Is the CCSD density matrix that of any state? Tetrafluorohydrazine (N₂F₄) with N1–F1 at 2.4 Å, (6e, 6o)

The model geometry is C2, with these bond lengths in Å: N1–F1, N2–F3 1.42; N1–F2, N2–F4 1.36; N1–N2 1.30. Angles: F1–N1–N2 118°, F2–N1–N2 110°. Dihedrals: F1–N1–N2–F3 −41°, F2–N1–N2–F3 77°. From there N1–F1 is set to 2.4 Å, the pieces moving rigidly. H is the Coulomb Hamiltonian of 6 electrons in the 6 natural orbitals of a singlet CASSCF/6-31G solution, with 22 inner orbitals kept full. This finite model is defined by its integrals in double precision, and its lower bounds say nothing about the continuum.

Orbitals (main atomic weights):
1: σ(N1–N2); N1 2p 46%, N2 2p 43%
2: σ(N1–F2); F2 2p 61%, N1 2p 36%
3: σ(N1–F1); F1 2p 53%, N1 2p 39%
4: σ*(N1–F1); F1 2p 47%, N1 2p 42%
5: σ*(N1–F2); N1 2p 45%, F2 2p 34%
6: σ*(N1–N2); N1 2p 41%, N2 2p 27%

The determinant Φ with occupations |222000⟩ lies at −505.9090 hartree. E is H's lowest singlet eigenvalue, in millihartree (mEh) from there, and −E will be called the correlation energy. Which positivity conditions do the CCSD moments break, and does that take the CCSD energy below E?

Energy bounds are rounded outwards (lower ones down, upper ones up), and the Hartree–Fock, MP2, CCSD and CCSD(T) energies towards E. The bounds' gaps, and the percentages that follow, come from the printed numbers.

⟨H⟩ is linear in the one- and two-electron density matrices (the moments), so its minimum under conditions that every state obeys is a lower bound, here certified in interval arithmetic. The minimizing moments are called the optimum. With annihilators a, occupations n = a†a and their total N, ⟨B†B⟩ ≥ 0 for any linear combination B of monomials aa (D), a†a† (Q) or a†a (G). For aaa (T1) or a†aa (T2), the three-electron terms cancel in ⟨B†B + BB†⟩ ≥ 0. The moments are spin-invariant, and obey the sum rules ⟨X(N − 6)⟩ = ⟨XS_z⟩ = 0 for X = 1 or a†a.

Full CI (175 singlet functions) gives a state Ψ with the leading weights |222000⟩ 0.633, |220200⟩ 0.329, |202020⟩ 0.014, |200220⟩ 0.0075, |022002⟩ 0.0057, |020202⟩ 0.0030. Ψ proves E ≤ −265.655 and is numerically exact, so a lower bound's gap to that is its own slack. MP2, CCSD (iterated from the CISD amplitudes) and CCSD(T) are floating-point values for the same H, on the restricted Hartree–Fock solution that Φ relaxes to. Its HOMO–LUMO gap is 0.32 hartree. In mEh from Φ, it lies at −6.225, MP2 at −174.043, CCSD at −264.217 and CCSD(T) at −266.871.

The CCSD moments are symmetrized matrix elements between its left (Λ) and right states. They obey the sum rules and give its energy, but since the two states differ, squares need not be positive. Like the optima, they are uncertified. In this selection, n with no arrow counts both spins.
rounded mean of | Ψ | CCSD | DQG+T1+T2 | DQG
n₁ | 1.977 | 1.978 | 1.977 | 1.974
n₂ | 1.950 | 1.951 | 1.950 | 1.946
n₃ | 1.315 | 1.316 | 1.315 | 1.317
n₄ | 0.686 | 0.685 | 0.685 | 0.684
n₅ | 0.050 | 0.050 | 0.050 | 0.054
n₆ | 0.022 | 0.021 | 0.022 | 0.025
a†₄↑a†₄↓a₃↓a₃↑ | −0.473 | −0.473 | −0.472 | −0.473
a†₅↑a†₅↓a₂↓a₂↑ | −0.147 | −0.148 | −0.147 | −0.151
a†₆↑a†₆↓a₁↓a₁↑ | −0.094 | −0.094 | −0.094 | −0.099

An eigenvalue is the least value of a condition's mean square over B with coefficients of norm 1. For the CCSD moments:
condition | eigenvalue | its operator B
D | −0.00088 | 0.53 a₅↓a₄↑ − 0.53 a₅↑a₄↓ + 0.46 a₅↓a₅↑ + 0.31 a₄↓a₄↑ + 0.24 a₃↓a₃↑ + …
Q | −0.00053 | 0.57 a†₂↑a†₃↓ − 0.57 a†₂↓a†₃↑ − 0.47 a†₂↑a†₂↓ − 0.26 a†₃↑a†₃↓ − 0.19 a†₄↑a†₄↓ + …
G | −0.0014 | 0.49 a†₂↑a₅↑ − 0.49 a†₂↓a₅↓ − 0.34 a†₃↑a₄↑ + 0.34 a†₃↓a₄↓ + 0.23 a†₄↑a₃↑ + …
T1 | −0.00024 | 0.53 a₄↑a₃↓a₃↑ + 0.51 a₄↑a₃↓a₂↑ − 0.34 a₄↓a₃↑a₂↑ + 0.22 a₅↑a₃↓a₃↑ + 0.19 a₄↑a₃↓a₁↑ + …
T2 | −0.0068 | 0.59 a†₃↓a₄↓a₄↑ − 0.46 n₄↑a₃↑ − 0.46 n₄↓a₃↑ + 0.34 n₃↓a₃↑ − 0.18 n₅↓a₃↑ + …

CCSD violates D, for example on orbitals 2 [σ(N1–F2)], 3 [σ(N1–F1)], 4 [σ*(N1–F1)] and 5 [σ*(N1–F2)]. Take B₁ = a₃↑a₂↑ and B₂ = a₅↑a₄↑.
rounded mean of | Ψ | CCSD
B₁†B₁ = n₂↑n₃↑ | 0.64070 | 0.63310
B₂†B₂ = n₄↑n₅↑ | 0.00825 | 0.00001
B₁†B₂ = a†₂↑a†₃↑a₅↑a₄↑ | −0.00446 | −0.00867
In the last column the cross term's size exceeds the Cauchy–Schwarz limit √(0.63310×0.00001) = 0.00252. For B = B₁ + 46B₂, ⟨B†B⟩ = 0.63310 + 2116×0.00001 − 92×0.00867 = −0.14338, against 17.68738 in Ψ.

CCSD violates Q, for example on orbitals 2 [σ(N1–F2)], 3 [σ(N1–F1)], 4 [σ*(N1–F1)] and 5 [σ*(N1–F2)]. Take B₁ = a†₄↑a†₅↑ and B₂ = a†₂↑a†₃↑.
rounded mean of | Ψ | CCSD
B₁†B₁ = (1−n₄↑)(1−n₅↑) = 1 − n₄↑ − n₅↑ + n₄↑n₅↑ | 0.64033 | 0.63272
B₂†B₂ = (1−n₂↑)(1−n₃↑) = 1 − n₂↑ − n₃↑ + n₂↑n₃↑ | 0.00817 | 0.00000
B₁†B₂ = a₅↑a₄↑a†₂↑a†₃↑ = a†₂↑a†₃↑a₅↑a₄↑ | −0.00446 | −0.00867
In the last column B₂ has a mean square of about zero, which by Cauchy–Schwarz leaves no room for such a cross term. For B = B₁ + 45B₂, ⟨B†B⟩ = 0.63272 + 2025×0.00000 − 90×0.00867 = −0.14758, against 16.78318 in Ψ.

CCSD violates G, for example on orbitals 2 [σ(N1–F2)], 3 [σ(N1–F1)], 4 [σ*(N1–F1)] and 5 [σ*(N1–F2)]. Take B₁ = a†₅↑a₃↓, B₂ = a†₂↑a₅↓ and B₃ = a†₂↑a₄↓.
rounded mean of | Ψ | CCSD
B₁†B₁ = n₃↓(1−n₅↑) = n₃↓ − n₃↓n₅↑ | 0.64101 | 0.63325
B₂†B₂ = (1−n₂↑)n₅↓ = n₅↓ − n₂↑n₅↓ | 0.02341 | 0.02337
B₃†B₃ = (1−n₂↑)n₄↓ = n₄↓ − n₂↑n₄↓ | 0.00863 | 0.00038
B₁†B₂ = a†₃↓a₅↑a†₂↑a₅↓ = −a†₂↑a†₃↓a₅↓a₅↑ | 0.00698 | 0.00520
B₁†B₃ = a†₃↓a₅↑a†₂↑a₄↓ = a†₂↑a†₃↓a₅↑a₄↓ | 0.01456 | 0.01263
B₂†B₃ = (1 − n₂↑)a†₅↓a₄↓ | −0.00173 | −0.00220
For B = B₁ − 4B₂ − 36B₃, the last column gives ⟨B†B⟩ = 0.63325 + 16×0.02337 + 1296×0.00038 − 8×0.00520 − 72×0.01263 − 288×0.00220 = −0.08491, against 10.59765 in Ψ.

CCSD violates T2, for example on orbitals 2 [σ(N1–F2)], 3 [σ(N1–F1)] and 4 [σ*(N1–F1)]. Take B₁ = a†₃↓a₄↓a₄↑, B₂ = n₂↑a₃↑ and B₃ = n₄↓a₃↑, with {B₁†, B₂} = 0 (braces are anticommutators).
rounded mean of | Ψ | CCSD
{B₁†, B₁} = (1−n₃↓)n₄↑n₄↓ + n₃↓(1−n₄↑)(1−n₄↓) = n₃↓ − n₃↓n₄↑ − n₃↓n₄↓ + n₄↑n₄↓ | 0.9963 | 0.9965
{B₂†, B₂} = n₂↑n₃↑ + n₂↑(1−n₃↑) | 0.9752 | 0.9753
{B₃†, B₃} = n₃↑n₄↓ + (1−n₃↑)n₄↓ | 0.3430 | 0.3425
{B₁†, B₃} = a†₄↓a₄↓a₃↑a†₄↑a†₄↓a₃↓ = −a†₄↑a†₄↓a₃↓a₃↑ | 0.4725 | 0.4728
{B₂†, B₃} = n₂↑n₃↑n₄↓ + n₂↑(1−n₃↑)n₄↓ = n₂↑n₄↓ | 0.3343 | 0.3421
For B = 5B₁ + 4B₂ − 11B₃, the last column gives ⟨B†B + BB†⟩ = 25×0.9965 + 16×0.9753 + 121×0.3425 − 110×0.4728 − 88×0.3421 = −0.1530, against 0.6203 in Ψ.

The lower bounds L are:
conditions | L | gap over −E | seconds
DQ | −480.054 | 81% | 0.2
DQG | −271.531 | 2.2% | 0.3
DQG+T1 | −266.714 | 0.40% | 0.5
DQG+T1+T2 | −265.749 | 0.035% | 2.9
Each comes with an identity ⟨H⟩ − L = a sum of squares, which holds for any moments that obey the sum rules. Split by condition, the certificates found give, in mEh:
certificate | moments | D | Q | G | T1 | T2 | rounding | ⟨H⟩ − L
DQ | Ψ | 118.953 | 95.445 | – | – | – | 0.001 | 214.399
DQ | CCSD | 119.472 | 96.366 | – | – | – | −0.001 | 215.837
DQG | Ψ | 0.767 | 0.720 | 4.388 | – | – | 0.001 | 5.876
DQG | CCSD | 0.485 | 0.749 | 6.080 | – | – | 0.000 | 7.314
DQG+T1 | Ψ | 0.078 | 0.087 | 0.448 | 0.445 | – | 0.001 | 1.059
DQG+T1 | CCSD | 0.031 | 0.119 | 1.671 | 0.676 | – | 0.000 | 2.497
DQG+T1+T2 | Ψ | 0.001 | 0.003 | 0.035 | 0.004 | 0.051 | 0.000 | 0.094
DQG+T1+T2 | CCSD | 0.018 | 0.099 | 0.323 | 0.067 | 1.025 | 0.000 | 1.532

CCSD is at least 1.438 mEh above E (about 0.54% of −E), although no state has its moments. DQG+T1 already shows that CCSD(T) is below E, and DQG+T1+T2 puts it at least 1.122 mEh below (about 0.42% of −E). MP2 is at least 91.612 mEh above E (about 34% of −E).